Magnetization steps of spins 3/2 on a centred octahedron

All 7 sites have spin s = 3/2. H = Σ J Sᵢ·Sⱼ over 18 bonds:
J = 1 on the path 1–2–…–7, 1–3, 1–4, 1–5, 1–7, 2–5, 2–6, 2–7, 3–6, 3–7, 4–6, 4–7, 5–7
Bound the lowest energy E(S) of each total spin. With M the total Sᶻ, which M are provably the ground state's in H − hM?

Bounds on E(S) are rounded outwards (lower ones down, upper ones up). Gaps, steps and percentages come from the printed numbers.

The polarized state has E(21/2) = 18×2.25 = 40.5. A magnon Σ uᵢS⁻ᵢ lowers this by ε if εuᵢ = Σⱼ J sⱼ(uᵢ − uⱼ). Here Σⱼ J sⱼ is 7.5 on {1…6} and 9 on {7}, which leads to ε(ε − 15/2)³(ε − 21/2)³ = 0. The largest ε is 10.5 (3-fold). With each spin split into 2s spins 1/2, magnons are bosons whose hard cores and SᶻSᶻ repulsion (J > 0) only raise the energy, so E(21/2 − k) ≥ 40.5 − 10.5k, and ε is the saturation field. A mode with this ε has u = 1 on {1,6} and −2 on {7}, and 0 elsewhere.

For S = 3/2, split H − 2M into solvable pieces and their symmetry images, whose minima add up to a lower bound. S(A) sums the spins on the sites A. M′ is a piece's own M:
  (1/8) S(1,2,3)² − (1/4)M′ is least at spin 1/2: (1/8)×(3/4) − (1/4)×(1/2) = −1/32 [8 images]
  (1/8) S(1,2,3,7)² − (1/4)M′ is least at spin 0: (1/8)×0 − (1/4)×0 = 0 [8 images]
Bonds in several pieces get their full J: 4×1/4 = 1 on 1–2, 1–7 (and bonds equivalent by symmetry). The pieces' fields total 8×1/4 = 2 on every site. Subtract the squares' s(s+1) terms, 105/4. The sum is −8×1/32 − 105/4 = −53/2, so at M = S, E(S) ≥ −53/2 + 2S.

A moment bound minimizes ⟨H⟩ requiring only ⟨O†O⟩ ≥ 0 for spin polynomials O of a given degree (at degree 3, scalars and vectors on connected sites), and that S² acts as S(S+1) in the moments used. From degree 2 it also uses two facts about a sector's lowest state: ⟨[H, Sᵢ·Sⱼ×Sₖ]⟩ = 0, and ⟨[O, [H, O]]⟩ ≥ 0 for O = Σ c Sᵢ·Sⱼ. At S = 3/2 the sizes are 3 (<0.1 s), 20 (<0.1 s) and 98 (0.8 s) moments. Certified bounds on E(S), with the pieces retuned for each S:
S | multiplets | magnons ≥ | pieces ≥ | degree 1 ≥ | degree 2 ≥ | degree 3 ≥ | trial ≤
19/2 | 6 | 30.000 | 28.714 | 25.499 | 29.999 | 29.999 | 30.000
17/2 | 21 | 19.500 | 18.605 | 15.999 | 20.499 | 20.499 | 20.501
15/2 | 56 | 9.000 | 9.500 | 7.499 | 11.999 | 11.999 | 12.001
13/2 | 119 | −1.500 | 1.500 | −0.001 | 4.499 | 4.499 | 4.501
11/2 | 210 | −12.000 | −5.500 | −6.501 | −2.001 | −2.001 | −1.999
9/2 | 315 | −22.500 | −11.500 | −12.001 | −7.501 | −7.501 | −7.499
7/2 | 400 | −33.000 | −16.500 | −16.501 | −12.001 | −12.001 | −11.999
5/2 | 426 | −43.500 | −20.500 | −20.001 | −15.501 | −15.501 | −15.499
3/2 | 364 | −54.000 | −23.500 | −22.501 | −18.001 | −18.001 | −17.999
1/2 | 210 | −64.500 | −25.500 | −24.001 | −19.501 | −19.501 | −19.499

Relative to the spectrum's width, about 40.5 + 19.499 = 59.999, the worst gaps to the trial energies are 75% for magnons (at S = 1/2), 10% for pieces (at S = 1/2), 7.5% for degree 1 (at S = 1/2), mere rounding for degree 2 and mere rounding for degree 3.

M = S is lowest wherever its trial energy − hS is below the lower bound − hS′ of every other spin S′. That proves these steps below saturation:
  M = 1/2 between h = 0 and −18.001 + 19.499 = 1.498
  M = 3/2 between h = −17.999 + 19.501 = 1.502 and −15.501 + 17.999 = 2.498
  M = 5/2 between h = −15.499 + 18.001 = 2.502 and −12.001 + 15.499 = 3.498
  M = 7/2 between h = −11.999 + 15.501 = 3.502 and −7.501 + 11.999 = 4.498
  M = 9/2 between h = −7.499 + 12.001 = 4.502 and −2.001 + 7.499 = 5.498
  M = 11/2 between h = −1.999 + 7.501 = 5.502 and 4.499 + 1.999 = 6.498
  M = 13/2 between h = 4.501 + 2.001 = 6.502 and 11.999 − 4.501 = 7.498
  M = 15/2 between h = 12.001 − 4.499 = 7.502 and 20.499 − 12.001 = 8.498
  M = 17/2 between h = 20.501 − 11.999 = 8.502 and 30 − 20.501 = 9.499
  M = 19/2 between h = 30 − 20.499 = 9.501 and 40.5 − 30 = 10.5
The widest of these, at 1/21 of the full M, spans 14% of the saturation field.